Moment hierarchy for a compass-type model on the trellis lattice, K = (1, 1, 1)

Spins 1/2 with Pauli matrices σ = (X, Y, Z) sit on the infinite trellis lattice (3³.4²). Its 2D cell has two sites (A1, A2), and A1(1,0) is A1 shifted by (1,0) cells. Each cell's five bonds form three symmetry classes:
class 1, K₁ = 1: x-bonds A1–A1(1,0), A2–A2(1,0) (making chains)
class 2, K₂ = 1: x-bonds A1–A2, A1–A2(1,0) (making chains)
class 3, K₃ = 1: y-bond A1–A2(0,1) (making dimers)
H = Σ K σᵞᵢσᵞⱼ counts each bond once. Here γ is the bond's own axis. Bound the ground-state energy per site, e.

Bounds and proved ranges are rounded outwards (lower ends down, upper ends up), and a tiny safety margin can shift even round values. Gaps and percentages come from the printed numbers.

Let k₁, k₂, k₃ be the means of ⟨σᵞσᵞ⟩ over each class. Then e = k₁ + k₂ + 0.5 k₃. A site's half of its bonds splits by axis into anticommuting sums, with norms (2, 0.5) at A1. Their squares add, so e ≥ −√(2² + 0.5²) ≥ −2.0616.

Any state bounds e from above. These repeat a unit along the given cell vectors, perhaps with commuting or disjoint gates on top, so that interval arithmetic can evaluate them on the infinite lattice.
optimized unit | repeated by | e ≤
four unentangled spins | (2,0) (1,−1) | −1 + 10⁻⁶
four spins with 10 commuting gates exp(−iθSᶻSᶻ), one a bond, in local axes | (2,0) (1,−1) | −1.0625 + 10⁻⁶
one 16-site cluster | (4,0) (2,−2) | −1.0316
one 16-site cluster joined by three 4-site gates | (4,0) (2,−2) | −1.0630

The matrix ⟨P†Q⟩ over any list of operators is positive semidefinite in every state. A ground state averaged over symmetries keeps its energy, so entries can be equated under translations and 4 point operations, and many vanish or coincide by spin symmetries and time reversal. Optimizing over the remaining entries, or moments, is a semidefinite program, whose dual certificate is verified in interval arithmetic. The list is centred on A1, with 1 included, and reach is the sum of an operator's sites' distances from the centre, in bonds. For example, with A1, A1(1,0), A2, A2(0,1) as sites 0 to 3, the matrix's real part includes
P \ Q | X₀ | X₁ | X₂ | iZ₀Y₃
X₀ | 1 | k₁ | k₂ | k₃
X₁ | k₁ | 1 | ⟨X₁X₂⟩ | 0
X₂ | k₂ | ⟨X₁X₂⟩ | 1 | 0
iZ₀Y₃ | k₃ | 0 | 0 | 1

rung | operators added (how many) | moments | e ≥ | relative gap to −1.0630 | uncertified k₁, k₂, k₃ | seconds
1 | X, Y, Z to reach 1 (18); H's own bond strings to reach 1 (5) | 5 | −1.2427 | 17% | −0.77, −0.25, −0.44 | <0.1
2 | X, Y, Z to reach 8 (543); H's own bond strings to reach 12 (234) | 694 | −1.1872 | 12% | −0.77, −0.12, −0.61 | 2
3 | other Pauli strings on bonds to reach 8 (848) | 728 | −1.1355 | 6.8% | −0.80, −0.10, −0.47 | 2
4 | products of spins two steps apart to reach 4 (558) | 1184 | −1.0934 | 2.9% | −0.83, −0.06, −0.42 | 5
5 | three-spin products to reach 3 (702) | 1393 | −1.0707 | 0.72% | −0.88, −0.03, −0.34 | 5
6 | H's own bond strings to reach 14 (317); other Pauli strings on bonds to reach 16 (3296); products of spins two steps apart to reach 9 (2403); three-spin products to reach 8 (4077) | 3714 | −1.0695 | 0.61% | −0.89, −0.02, −0.33 | 63
Three-spin products live on connected triples.

Starting from rung 5's −1.0707, each group of operators is either dropped or extended by one shell, and the extensions' gains were used to choose rung 6:
operators | e ≥ if dropped | next reach (how many) | moments | e ≥ if extended
X, Y, Z | −1.0707 | not run | – | –
H's own bond strings | −1.0776 | 13 (296) | 1654 | −1.0706
other Pauli strings on bonds | −1.0708 | 9 (1192) | 1409 | −1.0707
products of spins two steps apart | −1.0719 | 5 (756) | 1471 | −1.0706
three-spin products | −1.0934 | 4 (1080) | 1606 | −1.0703
Dropping three-spin products costs most, 0.0227 or 295% of that rung's gap. Of the extensions that were run, that of three-spin products gains most, 0.0004 or 5.2% of that rung's gap. Adding other Pauli strings on bonds gained 0.0517 at first, but only 0.0001 of that is lost by dropping them now.

Rung 6 raises the −2.0616 found by hand to −1.0695, with a separate certificate that isn't printed. So −1.0695 ≤ e ≤ −1.0630, which is 0.0630 to 0.0695 below the unentangled state's −1. Diagonalizing 16 sites with periods (4,0) (1,−2) gives an uncertified −1.0691. Minimizing and maximizing a mean under rung 5 and e ≤ −1.0630 bounds it too.
symmetry-averaged mean | rung 6, uncertified | best trial state | proved range
k₁ | −0.886 | −0.936 | −0.958 to −0.730
k₂ | −0.020 | −0.0001 | −0.099 to 0.002
k₃ | −0.325 | −0.255 | −0.489 to −0.205

At other values of K₂, rung 5 and a state with commuting gates, its repeating unit and angles chosen afresh for each row, give these bounds, beside the rung's uncertified means:
K₂ | e ≥ | e ≤ | relative gap | k₁ | k₂ | k₃
0.25 | −1.0654 | −1.0624 | 0.28% | −0.93 | −0.002 | −0.27
0.5 | −1.0662 | −1.0624 | 0.36% | −0.92 | −0.004 | −0.28
0.75 | −1.0675 | −1.0624 | 0.48% | −0.92 | −0.01 | −0.29
1.25 | −1.0879 | −1.0624 | 2.4% | −0.71 | −0.11 | −0.47
1.5 | −1.1238 | −1.0624 | 5.8% | −0.60 | −0.18 | −0.52
2 | −1.2516 | −1.1944 | 4.8% | −0.29 | −0.34 | −0.55